Moment hierarchy for the spin-1/2 anisotropic XY model in a field on a partly bond-decorated ruby lattice, J = (1, 1), η = 0.25, h = 1.5

Spins 1/2 with Pauli matrices X, Y, Z sit on the infinite ruby lattice with an extra site on each bond of one kind. Its 2D cell has twelve sites (A1 to A6, B1 to B6), and A6(0,1) is A6 shifted by (0,1) cells. Each cell's 18 bonds form two symmetry classes:
class 1, J₁ = 1: A1–B1, A1–B2, A2–B3, A2–B4, A3–B2, A3–B6, A4–B4, A4–B5, A5–B1, A5–B6, A6–B3, A6–B5 (making hexagons)
class 2, J₂ = 1: A1–A2, A1–A6(0,1), A2–A3(−1,0), A3–A4(0,1), A4–A5, A5–A6(1,0) (original bonds, making hexagons)
H = Σ J (XᵢXⱼ + η YᵢYⱼ) − h Σ Zᵢ counts each bond once, with η = 0.25 and h = 1.5. Bound the ground-state energy per site, e.

Bounds and proved ranges are rounded outwards (lower ends down, upper ends up), and the levels in the term-by-term sum down. Gaps and percentages come from the printed numbers.

Let x₁, x₂ be the means of ⟨XX⟩ over each class, y₁, y₂ those of ⟨YY⟩ over each class and m(A), m(B) those of ⟨Z⟩ over each letter's sites. Then e = x₁ + 0.5 x₂ + 0.25 y₁ + 0.125 y₂ − 0.75 m(A) − 0.75 m(B). Let each bond take the field 0.375 |J| from an A site and 0.75 |J| from a B site. One bond splits into blocks with ZZ = −1 and 1, with levels ±√1.703125, ±√1.828125 in class 1; −1.25, 1.25, ±√1.125 in class 2. Term by term, e ≥ −1.3521 − (1/2) × 1.25 = −1.9771.

Any state bounds e from above. These repeat a unit along the given cell vectors, perhaps with commuting or disjoint gates on top, so that interval arithmetic can evaluate them on the infinite lattice.
optimized unit | repeated by | e ≤
twelve unentangled spins | (1,0) (0,1) | −1.9043
twelve spins with 18 commuting gates exp(−iθSᶻSᶻ), one a bond, in local axes | (1,0) (0,1) | −1.9046
two 12-site clusters | (1,0) (1,−2) | −1.9044
two 12-site clusters joined by four 4-site gates | (1,0) (1,−2) | −1.9046

The matrix ⟨P†Q⟩ over any list of operators is positive semidefinite in every state. A ground state averaged over symmetries keeps its energy, so entries can be equated under translations and 12 point operations, and many vanish or coincide by spin symmetries and time reversal. Optimizing over the remaining entries, or moments, is a semidefinite program, whose dual certificate is verified in interval arithmetic. Lists are centred on A1 and B1, with 1 included, and reach is the sum of an operator's sites' distances from the centre, in bonds. For example, with A1, B1, A2, B2 as sites 0 to 3, the matrix's real part includes
P \ Q | X₀ | X₁ | X₂ | iZ₀Y₂ | iZ₀Y₃
X₀ | 1 | x₁ | x₂ | y₂ | y₁
X₁ | x₁ | 1 | ⟨X₁X₂⟩ | 0 | 0
X₂ | x₂ | ⟨X₁X₂⟩ | 1 | −⟨Z₀Z₂⟩ | 0
iZ₀Y₂ | y₂ | 0 | −⟨Z₀Z₂⟩ | 1 | ⟨Y₂Y₃⟩
iZ₀Y₃ | y₁ | 0 | 0 | ⟨Y₂Y₃⟩ | 1

rung | operators added (how many at each centre) | moments | e ≥ | relative gap to −1.9046 | seconds
1 | X, Y, Z to reach 1 (15+9); H's own bond strings to reach 1 (8+4) | 37 | −1.9147 | 0.53% | <0.1
2 | X, Y, Z to reach 2 (39+27) | 124 | −1.9145 | 0.52% | <0.1
3 | other Pauli strings on bonds to reach 1 (28+14) | 214 | −1.9094 | 0.25% | <0.1
4 | products of spins two steps apart to reach 2 (126+63) | 898 | −1.9060 | 0.074% | 0.5
5 | three-spin products to reach 2 (162+27) | 933 | −1.9058 | 0.063% | 0.6
6 | X, Y, Z to reach 3 (75+63); H's own bond strings to reach 3 (24+16); other Pauli strings on bonds to reach 3 (84+56) | 3967 | −1.9053 | 0.037% | 15
Three-spin products live on connected triples.

Starting from rung 5's −1.9058, each group of operators is either dropped or extended by one shell, and the extensions' gains were used to choose rung 6:
operators | e ≥ if dropped | next reach (how many) | moments | e ≥ if extended
X, Y, Z | −1.9058 | 3 (75+63) | 2457 | −1.9055
H's own bond strings | −1.9058 | 3 (24+16) | 1464 | −1.9056
other Pauli strings on bonds | −1.9058 | 3 (84+56) | 2435 | −1.9054
products of spins two steps apart | −1.9065 | not run | – | –
three-spin products | −1.9060 | not run | – | –
Dropping products of spins two steps apart costs most, 0.0007 or 58% of that rung's gap.

Rung 6 raises the −1.9771 found by hand to −1.9053, with a separate certificate that isn't printed. So −1.9053 ≤ e ≤ −1.9046. Diagonalizing 12 sites with periods (1,0) (0,1) gives an uncertified −1.9047. Minimizing and maximizing a mean under rung 5 and e ≤ −1.9046 bounds it too.
symmetry-averaged mean | rung 6, uncertified | best trial state | proved range
x₁ | −0.708 | −0.707 | −0.740 to −0.678
x₂ | −0.836 | −0.834 | −0.866 to −0.808
y₁ | −0.005 | 0.001 | not run
y₂ | −0.028 | −0.016 | not run
m(A) | 0.400 | 0.403 | not run
m(B) | 0.633 | 0.634 | 0.594 to 0.666
XX on A1–A3 (2 steps) | 0.837 | not run | 0.810 to 0.867
XX on A1–B4 (2 steps) | 0.707 | not run | 0.676 to 0.740
XX on A1–B6 (3 steps) | −0.707 | not run | −0.742 to −0.674
XX on A1–A4 (3 steps) | −0.837 | not run | not run
XX on A1–B5 (4 steps) | 0.707 | not run | not run

At other values of h, rung 5 and a state with commuting gates, its repeating unit and angles chosen afresh for each row, give these bounds, beside some of the rung's uncertified means:
h | e ≥ | e ≤ | relative gap | m(A) | m(B) | XX on A1–A3
0 | −1.5109 | −1.5103 | 0.040% | 0.00 | 0.00 | 0.99
0.5 | −1.5557 | −1.5548 | 0.058% | 0.12 | 0.24 | 0.98
1 | −1.6884 | −1.6871 | 0.077% | 0.25 | 0.45 | 0.93
2 | −2.2141 | −2.2060 | 0.37% | 0.64 | 0.80 | 0.61
2.5 | −2.6195 | −2.5940 | 0.98% | 0.85 | 0.93 | 0.30
3.5 | −3.5673 | −3.5589 | 0.24% | 0.97 | 0.98 | 0.07